The order of the low levels of BeHe⁴⁺ at R = 0.5 bohr

Two electrons move in the continuum around fixed nuclei: Be and He are a distance R apart, where R = 0.5. In atomic units Ĥ = h₁ + h₂ + 1/r₁₂, with h = −∇²/2 − 4/r_Be − 2/r_He. Energies omit the nuclear repulsion, 8/0.5 = 16. The point group is C∞v, of whose rotations about the z axis only multiples of 45° are used to sort the states. Levels are numbered 1¹Σ⁺, 2¹Σ⁺, … in each sector. How much of their order can be proved?

Bounds are rounded outwards (lower ones down, upper ones up). Gaps come from the printed numbers.

The states of h below −0.92 are counted by the eigenvalues above 1 of its Birman–Schwinger kernel. Expanding that in 1300 Sturmians, with a bound on the rest, shows that eigenvalue number 31 is at most 0.912, so there are only 30: 10×σ + 6×π + 3×δ + φ. Gaussian orbitals |i⟩ approximate those, and 6×σ + 3×π + δ more allow for correlation. Bounds on their residuals prove h ≥ Σ eᵢ|i⟩⟨i| − 0.92(1 − P), where P projects on all 44. These are the main ones used below, with their radius about the centre of charge, their mean inverse distance from each kind of centre (which shows where they sit) and their e:

orbital | √⟨r²⟩ | ⟨1/r_Be⟩ | ⟨1/r_He⟩ | e
1σ | 0.416 | 4.01 | 2.30 | −12.134
2σ | 0.790 | 1.79 | 2.22 | −5.354
1π | 1.00 | 1.31 | 1.22 | −4.114
3σ | 1.32 | 1.18 | 0.93 | −3.633
4σ | 2.0 | 0.72 | 0.82 | −2.202
5σ | 1.8 | 0.70 | 0.72 | −2.057
2π | 1.9 | 0.68 | 0.68 | −2.022
1δ | 1.9 | 0.64 | 0.63 | −1.955
3π | 2.4 | 0.61 | 0.58 | −1.886
6σ | 2.8 | 0.57 | 0.48 | −1.729

Without repulsion a configuration has its bare energy, the sum of its e. A state with an electron outside P is only known to lie above −12.134 − 0.92 = −13.054, a ceiling on every bound from these orbitals. Bazley's projection restores part of the repulsion: by Cauchy–Schwarz, 1/r₁₂ is at least the operator that is (Q r₁₂ Q)⁻¹ on a set Q of configurations and 0 elsewhere, so that replacement lowers every level. Here Q holds all 1936 products, and the true Ĥ in the same space gives upper bounds (24 s). Each gap is relative to the level's distance below the one-electron ion at −12.133.

level | leading configuration (uncertified) | its bare energy | lower | upper | gap
1¹Σ⁺ | (1σ)² 98% | −12.134 − 12.134 = −24.268 | −21.948 | −21.813 | 1.4%
1³Σ⁺ | 1σ 2σ 99% | −12.134 − 5.354 = −17.488 | −16.242 | −16.226 | 0.39%
2¹Σ⁺ | 1σ 2σ 95% | −12.134 − 5.354 = −17.488 | −15.877 | −15.791 | 2.4%
1³Π | 1σ 1π 98% | −12.134 − 4.114 = −16.248 | −15.166 | −15.153 | 0.43%
1¹Π | 1σ 1π 95% | −12.134 − 4.114 = −16.248 | −15.030 | −14.992 | 1.3%
2³Σ⁺ | 1σ 3σ 98% | −12.134 − 3.633 = −15.767 | −14.898 | −14.890 | 0.29%
3¹Σ⁺ | 1σ 3σ 95% | −12.134 − 3.633 = −15.767 | −14.774 | −14.744 | 1.1%
3³Σ⁺ | 1σ 4σ 94% | −12.134 − 2.202 = −14.336 | −13.749 | −13.735 | 0.87%
4¹Σ⁺ | 1σ 4σ 89% | −12.134 − 2.202 = −14.336 | −13.690 | −13.654 | 2.4%
4³Σ⁺ | 1σ 5σ 93% | −12.134 − 2.057 = −14.191 | −13.569 | −13.553 | 1.1%
5¹Σ⁺ | 1σ 5σ 93% | −12.134 − 2.057 = −14.191 | −13.565 | −13.547 | 1.3%
2³Π | 1σ 2π 93% | −12.134 − 2.022 = −14.156 | −13.552 | −13.533 | 1.4%
2¹Π | 1σ 2π 93% | −12.134 − 2.022 = −14.156 | −13.548 | −13.527 | 1.5%
1³Δ | 1σ 1δ 94% | −12.134 − 1.955 = −14.089 | −13.510 | −13.492 | 1.3%
1¹Δ | 1σ 1δ 94% | −12.134 − 1.955 = −14.089 | −13.508 | −13.490 | 1.3%
3³Π | 1σ 3π 92% | −12.134 − 1.886 = −14.020 | −13.494 | −13.483 | 0.81%
3¹Π | 1σ 3π 87% | −12.134 − 1.886 = −14.020 | −13.460 | −13.439 | 1.6%
5³Σ⁺ | 1σ 6σ 93% | −12.134 − 1.729 = −13.863 | −13.409 | −13.399 | 0.79%

The same calculation puts every other level at −13.375 or above, so exactly 5·1 + 4·2 + 5·3 + 4·6 = 52 states lie lower, counting each level's spin and spatial degeneracy. The proved order is 1¹Σ⁺ < 1³Σ⁺ < 2¹Σ⁺ < 1³Π < 1¹Π < 2³Σ⁺ < 3¹Σ⁺ < 3³Σ⁺ < 4¹Σ⁺ < {4³Σ⁺, 5¹Σ⁺, 2³Π, 2¹Π} < {1³Δ, 1¹Δ, 3³Π} < 3¹Π < 5³Σ⁺, with chains of overlapping enclosures in braces. Within braces, 4³Σ⁺ lies below 2³Π and 2¹Π.

Separate Temple–Lehmann bounds with correlated Gaussians narrow 1¹Σ⁺ to [−21.81984355, −21.81983527], 1³Σ⁺ to [−16.228483, −16.228257], 2¹Σ⁺ to [−15.80147, −15.80121], 1³Π to [−15.154981, −15.154728], 1¹Π to [−14.996448, −14.996059], 2³Σ⁺ to [−14.89233, −14.89197] and 3¹Σ⁺ to [−14.74748, −14.74717].

Where one configuration makes up at least half of both a triplet and a singlet of the same symmetry, the best of these enclosures test Hund's rule. The means are those of the pure configuration in each spin:

configuration | levels | ⟨r₁₂⟩ | ⟨1/r₁₂⟩ | singlet − triplet | lower level
1σ 2σ | 1³Σ⁺, 2¹Σ⁺ | 0.906, 0.757 | 1.30, 1.84 | [0.426787, 0.427273] | triplet
1σ 1π | 1³Π, 1¹Π | 1.04, 0.955 | 1.15, 1.38 | [0.158280, 0.158922] | triplet
1σ 3σ | 2³Σ⁺, 3¹Σ⁺ | 1.28, 1.26 | 0.913, 1.11 | [0.14449, 0.14516] | triplet
1σ 4σ | 3³Σ⁺, 4¹Σ⁺ | 1.97, 1.96 | 0.631, 0.718 | [0.045, 0.095] | triplet
1σ 5σ | 4³Σ⁺, 5¹Σ⁺ | 1.74, 1.73 | 0.688, 0.705 | [−0.012, 0.022] | undecided
1σ 2π | 2³Π, 2¹Π | 1.77, 1.77 | 0.668, 0.681 | [−0.015, 0.025] | undecided
1σ 1δ | 1³Δ, 1¹Δ | 1.84, 1.84 | 0.638, 0.644 | [−0.016, 0.020] | undecided
1σ 3π | 3³Π, 3¹Π | 2.25, 2.24 | 0.566, 0.624 | [0.023, 0.055] | triplet